Bounds on ground-state correlations in the spinless t–V model on a chain with four-rings and six sites per cell at n = 1/2

Spinless fermions move on an infinite one-dimensional lattice with sites A, B, C, D, E and F in each cell. Each cell's bonds, with the far end's cell offset in brackets, are of three types:
  α: A–C, B–D
  β: B–C, C–B(1)
  γ: B–E, C–F, B–E(1), F–C(1)
Coordination numbers are 1 for A and D, 5 for B and C, and 2 for E and F.

  H = Σ_bonds [−t T_ij + V q_i q_j],

with T_ij = c†_i c_j + h.c. and q_i = n_i − ½. Here t = 1 and V = 3. There are n = 1/2 fermions per site, or 3 per cell, and e is the ground-state energy per site. What can be proved about ⟨q(A0) q(C0)⟩ and ⟨T(A0,C0)⟩ and about other local means, in any ground state averaged over the translations and point symmetries of H? Sites are named by position, so B1 is site B of cell 1.

Bounds and proved ranges are rounded outwards (lower ends down, upper ends up), and a tiny safety margin can shift even round values. Percentages and ratios come from the printed numbers.

Averaging also over the particle–hole symmetry changes none of the means bounded here. The state's expectation values (moments) have the given density, and obey four more kinds of constraint. Minimizing and maximizing a mean over all symmetric moments that do so is a semidefinite program, whose dual certifies the range.

Positivity: ⟨O†O⟩ ≥ 0 for every O on one bond, and for all linear combinations of the following. Operators are taken from windows: those of radius 0 to 7, counted in bonds, around the site E0 hold 1, 3, 10, 19, 25, 31, 37 and 43 sites. The largest supplies c_i. That of radius 4 supplies n_i; c†_i c_j; c_i c_j; q_i c_j. Here a pair i, j is a bond. Adjoints are included. Positivity is also imposed for all O on the sites A0 B0 C0 D0 B1 E1. These involve 680 moments and give e ≥ −1.17242.

Energy: a ground state lies below every trial state. Uncorrelated sites, filled at random, have energy 0. A Hartree–Fock state (densities that differ by up to 0.95 on equivalent sites) gives e ≤ −1.16222. A matrix-product state of bond dimension 16 gives e ≤ −1.16352. So the moments' energy is held below −1.16352.

Stationarity: ⟨[H, O]⟩ = 0 for every number-conserving O. A search among O of low degree gave 17 independent equations with no new moments, raising the bound to −1.17223.

Stability: the state is a ground state of H − μN for some chemical potential μ, so ⟨O†[H − μN, O]⟩ ≥ 0. This is imposed for linear combinations of one-site operators from the window of radius 4. Particle–hole symmetry allows μ = 0, so they may add or remove particles. For Hermitian O it is the sum rule ⟨[O, [H, O]]⟩ ≥ 0:
  O = q(A0) gives ⟨T(A0,C0)⟩ ≥ 0.

The table has the proved ranges as constraints are added, and then as some are weakened again.
constraints | ⟨q(A0) q(C0)⟩ | ⟨T(A0,C0)⟩ | seconds
single bonds and energy | −0.2500 to 0.2500 | −1.000 to 1.000 | <0.1
positivity and energy | −0.2369 to −0.2052 | 0.200 to 0.448 | 3
+ stationarity | −0.2352 to −0.2076 | 0.230 to 0.433 | 3
+ stability | −0.2352 to −0.2076 | 0.230 to 0.433 | 3
no energy ceiling | −0.2500 to −0.0103 | −0.001 to 0.842 | 2
no energy ceiling and no stability | −0.2500 to 0.2500 | −0.820 to 0.850 | 2
For ⟨q(A0) q(C0)⟩, stationarity narrows the range by 13%. With no ceiling it is 8.7 times as wide, and there stability cuts 52% of the range. For ⟨T(A0,C0)⟩, stationarity narrows the range by 18%. With no ceiling it is 4.2 times as wide, and there stability cuts 50% of the range.

With all constraints, the proved ranges are these, beside uncertified values.
mean | bonds apart | proved range | best trial state | mean field
⟨T(A0,C0)⟩ | 1 | 0.230 to 0.433 | 0.314 | 0.309
⟨T(B0,C0)⟩ | 1 | 0.078 to 0.189 | 0.135 | 0.135
⟨T(B0,E0)⟩ | 1 | 0.199 to 0.316 | 0.243 | 0.239
⟨q(A0) q(C0)⟩ | 1 | −0.2352 to −0.2076 | −0.2282 | −0.2290
⟨q(B0) q(E0)⟩ | 1 | −0.227 to −0.197 | −0.216 | −0.217
⟨q(B0) q(C0)⟩ | 1 | −0.213 to −0.160 | −0.191 | −0.192
⟨q(E0) q(E1)⟩ | 2 | 0.185 to 0.231 | 0.218 | 0.219
⟨q(A0) q(B0)⟩ | 2 | 0.170 to 0.220 | 0.204 | 0.205
⟨q(B0) q(F0)⟩ | 2 | 0.167 to 0.218 | 0.201 | 0.203
⟨q(A0) q(F0)⟩ | 2 | 0.194 to 0.231 | 0.221 | 0.222
⟨q(B0) q(B1)⟩ | 2 | 0.149 to 0.208 | 0.185 | 0.187
⟨q(C0) q(E1)⟩ | 2 | 0.170 to 0.219 | 0.202 | 0.202

The ranges prove, for instance, ⟨T(A0,C0)⟩ > ⟨T(B0,C0)⟩ and ⟨T(B0,E0)⟩ > ⟨T(B0,C0)⟩. They exclude none of the mean-field values. The energy itself is known to 0.75% of the 1.16352 gained over the uncorrelated sites: −1.17223 ≤ e ≤ −1.16352.